The vertical singlet–triplet gap of AlN, by partitioning

AlN has a bond of 1.79 Å, with z pointing from Al to N. Ĥ is the Coulomb Hamiltonian of 8 electrons (12 more are frozen) in 8 orbitals: 5σ² 2π³ 6σ² 7σ¹ of Hartree–Fock (ROHF) in cc-pVTZ, and the 3 virtual combinations closest to the STO-3G space. Its rounded integrals define a finite-basis problem, not the continuum one. Energies are in mEh, with totals counted from E(ROHF) = −296.290 Eh. The spin-averaged Fock levels are 5σ −974 (86% on N), 2π −402/−179, 6σ −372 (92% on Al), 7σ −200 (87% on N), 3π 277/279 and 8σ 559 (80% on Al). Percentages are uncertified weights of orbitals on atoms and, below, of vectors in excitations i → a of the ROHF determinant (only the largest are listed). The active orbitals are then relaxed to minimize the mean energy of the two states below (CASSCF), and keep their names.

Bound G = E(triplet) − E(singlet) between the lowest states of each spin in these orbitals (labels in C₂v), from growing sets of perturbatively selected configurations. Bounds are rounded outwards. Widths are taken from the printed bounds; other table entries, intermediate steps and diagnostics use unrounded values.

As an exception, the bounds on G come from the printed bounds on the two energies. The Ritz bound U is rounded up.

Each set starts from the heaviest configuration in its spin's lowest state, as found by an untimed diagonalization. The kept configurations give a Ritz bound U, with residual r. Replacing Ĥ's block among the others by anything smaller gives a lower bound, as a small Schur complement. Two choices are a flat floor q, and a scaled diagonal U + κ(D − U), with D each configuration's mean energy. The best q and κ are found from that whole block, and proved by Cholesky factorizations. For small r, the scaled bound is usually about U − e₂/κ, where e₂ = Σr²/(D − U) is the second-order correction.

The singlet (432 ¹B₂ states) starts from ROHF's occupations. Left outside is a state that is 66% 6σ → 7σ, too low for a useful κ. With a residual norm of 286.36 and q = 27, the flat bound is 58.00 − √(31.00² + 286.36²) ≈ −230.1.
kept | ms | U | ‖r‖ | q | flat bound | e₂ | κ | scaled bound | state that limits κ
1 | 22 | 89.1 | 286 | 27 | −230.1 | – | – | – | 66% 6σ → 7σ
4 | 21 | 75.1 | 291 | 36 | −251.8 | – | – | – | 68% 6σ → 7σ
14 | 41 | 3.3 | 224 | 364 | −114.1 | 41.6 | 0.52 | −76.3 | 33% 2π 6σ → 7σ 3π
40 | 41 | −23.6 | 168 | 365 | −94.2 | 18.7 | 0.54 | −59.8 | 37% 2π 6σ → 7σ 3π
93 | 55 | −40.5 | 88.1 | 476 | −58.8 | 4.10 | 0.60 | −48.0 | 42% 6σ² → 2π 3π
194 | 79 | −44.39 | 33.7 | 694 | −46.08 | 0.462 | 0.63 | −45.17 | 47% 6σ² → 2π 3π
With 93 kept, the scaled bound is 3.1 under the uncertified −44.878, and the flat one 14. Plain U − e₂ is no bound: with 14 kept it gives −38.3, above that −44.878.

The triplet (592 ³B₂ states) starts from ROHF's occupations. Left outside is a state that is 67% 6σ → 7σ, too low for a useful κ. With a residual norm of 278.32 and q = 12, the flat bound is 18.16 − √(6.16² + 278.32²) ≈ −260.3.
kept | ms | U | ‖r‖ | q | flat bound | e₂ | κ | scaled bound | state that limits κ
1 | 45 | 24.4 | 278 | 12 | −260.3 | – | – | – | 67% 6σ → 7σ
7 | 89 | 7.0 | 273 | 71 | −250.6 | 74.4 | 0.14 | −220.6 | 66% 6σ → 7σ
18 | 87 | −33.2 | 201 | 333 | −133.4 | 33.2 | 0.51 | −102.9 | 26% 6σ² → 2π 3π
50 | 85 | −52.3 | 161 | 349 | −120.0 | 17.6 | 0.54 | −87.2 | 42% 6σ² → 2π 3π
124 | 100 | −67.3 | 83.0 | 432 | −83.6 | 3.82 | 0.59 | −74.5 | 41% 6σ² → 2π 3π
268 | 180 | −70.97 | 34.8 | 465 | −73.73 | 0.515 | 0.69 | −71.77 | 47% 2π 6σ → 7σ 3π
With 124 kept, the scaled bound is 3.0 under the uncertified −71.500, and the flat one 12. Plain U − e₂ is no bound: with 7 kept it gives −67.4, above that −71.500. Ignoring the signs outside the kept 124, as Gershgorin's discs do, would cut κ from 0.59 to −0.09.

Factorizations show that no other symmetry of either spin in this space falls below its bound. Row by row, with the better lower bound, G lies in [−349.4, 254.5], [−295.7, 258.8], [−106.2, 43.1], [−63.6, 7.5], [−34.0, −19.3] and [−27.38, −25.80]. The last is [−0.746, −0.702] eV, with a width of 5.9% of the uncertified |G| = 26.62 mEh. In this space the triplet is lower, as row 5 is the first to show.

Varying Al–N, with new orbitals and about 45% kept:
Al–N | singlet | energy | triplet | energy | G
1.60 Å | ¹A₁, 42% 7σ → 2π | [−60.5, −59.1] | ³B₂, 74% ROHF's occupations | [−46.58, −45.60] | [12.52, 14.90]
1.79 Å | ¹B₂, 51% ROHF's occupations | [−45.17, −44.39] | ³B₂, 72% ROHF's occupations | [−71.77, −70.97] | [−27.38, −25.80]
2.10 Å | ¹A₂, 90% 2π → 7σ | [−8.62, −8.32] | ³A₂, 90% 2π → 7σ | [−68.24, −67.90] | [−59.92, −59.28]
2.40 Å | ¹A₂, 88% 2π → 7σ | [15.42, 15.71] | ³A₂, 86% 2π → 7σ | [−47.67, −47.38] | [−63.38, −62.80]
2.90 Å | ¹A₂, 74% 2π → 7σ | [55.99, 56.12] | ³A₂, 67% 2π → 7σ | [−18.82, −18.68] | [−74.94, −74.67]

So G falls at each step from 1.60 Å to 2.90 Å, and it has opposite signs at 1.60 Å and 1.79 Å.